Bounds on ground-state correlations in the extended Hubbard model on a chain with four-rings and four sites per cell at n = 1

Spin-½ electrons move on an infinite one-dimensional lattice with sites A, B, C and D in each cell. Each cell's bonds, with the far end's cell offset in brackets, are of three types:
  α: A–D
  β: B–D, C–D
  γ: A–D(1), D–A(1)
Coordination numbers are 3 for A, 1 for B and C, and 5 for D.

  H = Σ_bonds [−t T_ij + V q_i q_j] + Σ_sites (U/2) q_i²,

with T_ij = Σ_σ (c†_iσ c_jσ + h.c.) and q_i = n_i − 1. Here t = 1, V = 3 and U = 1. There is n = 1 electron per site, and e is the ground-state energy per site. What can be proved about ⟨q(B0)²⟩ and ⟨q(A0) q(D0)⟩ and about other local means, in any ground state averaged over the translations and point symmetries of H? Sites are named by position, so B1 is site B of cell 1.

Bounds and proved ranges are rounded outwards (lower ends down, upper ends up). Percentages and ratios come from the printed numbers.

Averaging also over spin rotations and the particle–hole symmetry changes none of the means bounded here. The state's expectation values (moments) have the given density, and obey four more kinds of constraint. Minimizing and maximizing a mean over all symmetric moments that do so is a semidefinite program, whose dual certifies the range.

Positivity: ⟨O†O⟩ ≥ 0 for every O on one bond, and for all linear combinations of the following. Operators are taken from windows: those of radius 0 to 3, counted in bonds, around the site D0 hold 1, 6, 10 and 22 sites. The largest supplies c_i; b_i. That of radius 1 supplies S_i; {n_i, n_i²}; c_i c_i; c†_i c_j; c_i c_j; q_i c_j; S_i c_j; c†_i c_j c_j; S_i S_j; S_i c_l; q_i c_l. Here a pair i, j is a bond; l is two bonds from i; b_iσ = (2n_i,−σ − 1)c_iσ; S is the spin. Adjoints and all spin components are included. Positivity is also imposed for all O on the sites A0 B0 D0 and A0 D0 A1. These involve 606 moments and give e ≥ −3.39788.

Energy: a ground state lies below every trial state. Uncorrelated sites, filled at random so as to minimize just the on-site terms, have energy 0. A Hartree–Fock state (local spins up to 0.48, hardly any net spin) gives e ≤ −2.16650. Matrix-product states of bond dimension 16, 40 and 100 give e ≤ −2.16814, −2.17300 and −2.17315. Large domains of trial states with densities 1/2 and 3/2 give e ≤ −3.39445. So the moments' energy is held below −3.39445.

Stationarity: ⟨[H, O]⟩ = 0 for every number-conserving O. A search among O of low degree gave eight independent equations with no new moments, raising the bound to −3.39786.

Stability: the state is a ground state of H − μN for some chemical potential μ, so ⟨O†[H − μN, O]⟩ ≥ 0. This is imposed for linear combinations of one-site operators from the window of radius 1. Particle–hole symmetry allows μ = 0, so they may add or remove particles. For Hermitian O it is the sum rule ⟨[O, [H, O]]⟩ ≥ 0:
  O = q(B0) gives ⟨T(B0,D0)⟩ ≥ 0.

The table has the proved ranges as constraints are added, and then as some are weakened again.
constraints | ⟨q(B0)²⟩ | ⟨q(A0) q(D0)⟩ | seconds
single bonds and energy | 0.1382 to 1.0000 | −0.9992 to 0.5143 | 0.1
positivity and energy | 0.9817 to 0.9939 | −0.9688 to −0.9405 | 4
+ stationarity | 0.9826 to 0.9905 | −0.9646 to −0.9470 | 4
+ stability | 0.9826 to 0.9905 | −0.9646 to −0.9470 | 4
all four, with the mean-field ceiling −2.16650 | 0.0102 to 0.9992 | −0.9876 to 0.6667 | 4
no energy ceiling | 0.0033 to 1.0000 | −0.9909 to 0.9647 | 3
no energy ceiling and no stability | 0.0000 to 1.0000 | −0.9990 to 1.0000 | 3
For ⟨q(B0)²⟩, stationarity narrows the range by 35%. With no ceiling it is 126 times as wide. For ⟨q(A0) q(D0)⟩, stationarity narrows the range by 38%. With no ceiling it is 111 times as wide.

With all constraints, and P_ij = c†_i↑ c†_i↓ c_j↓ c_j↑ + h.c., the proved ranges are these, beside uncertified values.
mean | bonds apart | proved range | best trial state | mean field
⟨q(B0)²⟩ | 0 | 0.9826 to 0.9905 | 0.9902 | 0.0380
⟨q(D0)²⟩ | 0 | 0.9614 to 0.9697 | 0.9665 | 0.9427
⟨q(A0)²⟩ | 0 | 0.978 to 0.991 | 0.986 | 0.970
⟨T(A0,D0)⟩ | 1 | 0.149 to 0.243 | 0.193 | 0.273
⟨T(D0,A1)⟩ | 1 | 0.161 to 0.235 | 0.195 | 0.277
⟨T(B0,D0)⟩ | 1 | 0.272 to 0.284 | 0.279 | 0.267
⟨S(D0)·S(A1)⟩ | 1 | −0.0061 to −0.0018 | −0.0035 | −0.0072
⟨S(B0)·S(D0)⟩ | 1 | −0.0082 to −0.0065 | −0.0072 | −0.0054
⟨S(A0)·S(D0)⟩ | 1 | −0.0065 to −0.0015 | −0.0035 | −0.0070
⟨S(A0)·S(A1)⟩ | 2 | −0.0034 to 0.0020 | −0.00005 | −0.0002
⟨q(A0) q(D0)⟩ | 1 | −0.9646 to −0.9470 | −0.9564 | −0.9216
⟨q(B0) q(D0)⟩ | 1 | −0.970 to −0.957 | −0.966 | −0.001
⟨q(D0) q(A1)⟩ | 1 | −0.964 to −0.949 | −0.957 | −0.922
⟨q(A0) q(A2)⟩ | 2 | 0.954 to 0.981 | 0.971 | 0.940
⟨P(A0,D0)⟩ | 1 | −0.043 to 0.055 | 0.005 | 0.009
⟨P(D0,A1)⟩ | 1 | −0.033 to 0.046 | 0.005 | 0.010

The sign of the spin correlation is antiferromagnetic for ⟨S(D0)·S(A1)⟩, ⟨S(B0)·S(D0)⟩ and ⟨S(A0)·S(D0)⟩, and left open for ⟨S(A0)·S(A1)⟩. The ranges prove, for instance, ⟨q(B0)²⟩ > ⟨q(D0)²⟩, ⟨q(A0)²⟩ > ⟨q(D0)²⟩, ⟨T(B0,D0)⟩ > ⟨T(A0,D0)⟩ and ⟨T(B0,D0)⟩ > ⟨T(D0,A1)⟩. They exclude the mean-field value of 13 of these means. The energy itself is known to 0.10% of the 3.39445 gained over the uncorrelated sites: −3.39786 ≤ e ≤ −3.39445.